Smearing bounds for a quantum plasma of two species

Point charges Z fill space on a rigid background of charge density −3/(4πr_s³), with Coulomb forces, in Hartree units. We bound the ground-state energy per particle, ε, at r_s = 0.04, 0.15, 3 and 8.

Species | Fixed share | Z | Mass | Statistics
A | 0.3 | 1 | 1 | Fermi, four flavours
B | 0.7 | 3 | 8 | Bose

Bounds are rounded outwards (lower ones down, upper ones up) unless marked ≈, and each species' trial energy is rounded up. Gaps come from the printed numbers.

Following Lieb and Narnhofer, smear each charge over a radius R, with a share Q(y) of it within yR. By Newton's theorem that lowers the repulsion, and with the self-energies Z²α/R added the electrostatic energy is positive. Here α = (1 + ∫₀¹Q²/y² dy)/2. The background costs ZβR²/(2r_s³) more, with β = ∫₀¹y² dQ. The best R = r_s∛(Zα/β) bounds the potential energy by −cZ^(5/3)/r_s, where c = (3/2)∛(α²β).

(a) The density ∝ (1 + y)(1 − y³)/y² has Q = (20/21)y + (10/21)y² − (5/21)y⁴ − (4/21)y⁵, so Q²/y² = 400/441 + (400/441)y + (100/441)y² − (200/441)y³ − (260/441)y⁴ − (80/441)y⁵ + (25/441)y⁶ + (40/441)y⁷ + (16/441)y⁸. Then 2α = 1 + 400/441 + 200/441 + 100/1323 − 50/441 − 52/441 − 40/1323 + 25/3087 + 5/441 + 16/3969 = 61069/27783, and β = 20/63 + 5/21 − 10/63 − 20/147 = 115/441. So ∛(α/β) = 1.615 and c ≤ 1.0206.

(b) The density ∝ (1 + 2y³)(1 − y⁴) has Q = (35/34)y³ + (35/34)y⁶ − (15/34)y⁷ − (21/34)y¹⁰, so Q²/y² = (1225/1156)y⁴ + (1225/578)y⁷ − (525/578)y⁸ + (1225/1156)y¹⁰ − (630/289)y¹¹ + (225/1156)y¹² − (735/578)y¹⁴ + (315/578)y¹⁵ + (441/1156)y¹⁸. Then 2α = 1 + 245/1156 + 1225/4624 − 175/1734 + 1225/12716 − 105/578 + 225/15028 − 49/578 + 315/9248 + 441/21964 = 96106171/75380448, and β = 21/34 + 105/136 − 35/102 − 35/68 = 217/408. So ∛(α/β) = 1.062 and c ≤ 0.9002.

(c) The density ∝ (1 + y³)(1 − y⁴)/y has Q = (45/38)y² + (9/19)y⁵ − (15/38)y⁶ − (5/19)y⁹, so Q²/y² = (2025/1444)y² + (405/361)y⁵ − (675/722)y⁶ + (81/361)y⁸ − (360/361)y⁹ + (225/1444)y¹⁰ − (90/361)y¹² + (75/361)y¹³ + (25/361)y¹⁶. Then 2α = 1 + 675/1444 + 135/722 − 675/5054 + 9/361 − 36/361 + 225/15884 − 90/4693 + 75/5054 + 25/6137 = 8968878/6143137, and β = 45/76 + 45/133 − 45/152 − 45/209 = 4905/11704. So ∛(α/β) = 1.203 and c ≤ 0.9101.

The uniform ball has α = β = 3/5 and c = 9/10, the best of these. Here ⟨Z^(5/3)⟩ = 0.3 + 0.7 × 6.2403 = 4.6682, which one radius for all would raise to ∛(⟨Z²⟩²⟨Z⟩) = ∛(6.6² × 2.4) = 4.7109. Ideal Fermi seas bound the kinetic energy by (0.3 × 0.17402)/r_s² ≈ 0.052206/r_s². From above, fermions take the best of a Fermi sea, a polarized one and a polarized determinant of Gaussians on a bcc lattice while bosons take a Bogoliubov state or a bcc crystal of Gaussians. The species are either mixed but independent, or apart in neutral domains, and the table has each one's energy per particle.

r_s | 0.04 | 0.15 | 3 | 8
ε ≥, uniform balls of one radius | −73.4 | −25.95 | −1.408 | −0.5292
ε ≥, (a) | −86.5 | −29.45 | −1.583 | −0.5948
ε ≥, (b) | −72.5 | −25.70 | −1.395 | −0.5245
ε ≥, (c) | −73.6 | −26.01 | −1.411 | −0.5303
ε ≥, uniform balls with R ∝ ∛Z | −72.5 | −25.69 | −1.395 | −0.5244
A mixed | 104.3 (sea) | 6.53 (sea) | −0.047 (polarized) | −0.0326 (crystal)
B mixed | −49.5 (Bogoliubov) | −20.90 (crystal) | −1.616 (crystal) | −0.6303 (crystal)
ε ≤, mixed | −3.3 | −12.67 | −1.145 | −0.4509
A apart | 426.0 (sea) | 28.52 (sea) | −0.043 (sea) | −0.0457 (crystal)
B apart | −51.6 (Bogoliubov) | −21.50 (crystal) | −1.686 (crystal) | −0.6581 (crystal)
ε ≤, apart | 91.7 | −6.49 | −1.193 | −0.4743
best gap/(0.9⟨Z^(5/3)⟩/r_s) | 66% | 46% | 14% | 9.5%

With each species in its own neutral domain, the kinetic bound becomes 0.20882/r_s², so ε ≥ 25.4 at r_s = 0.04. That exceeds the upper bound, so there they don't separate in that way.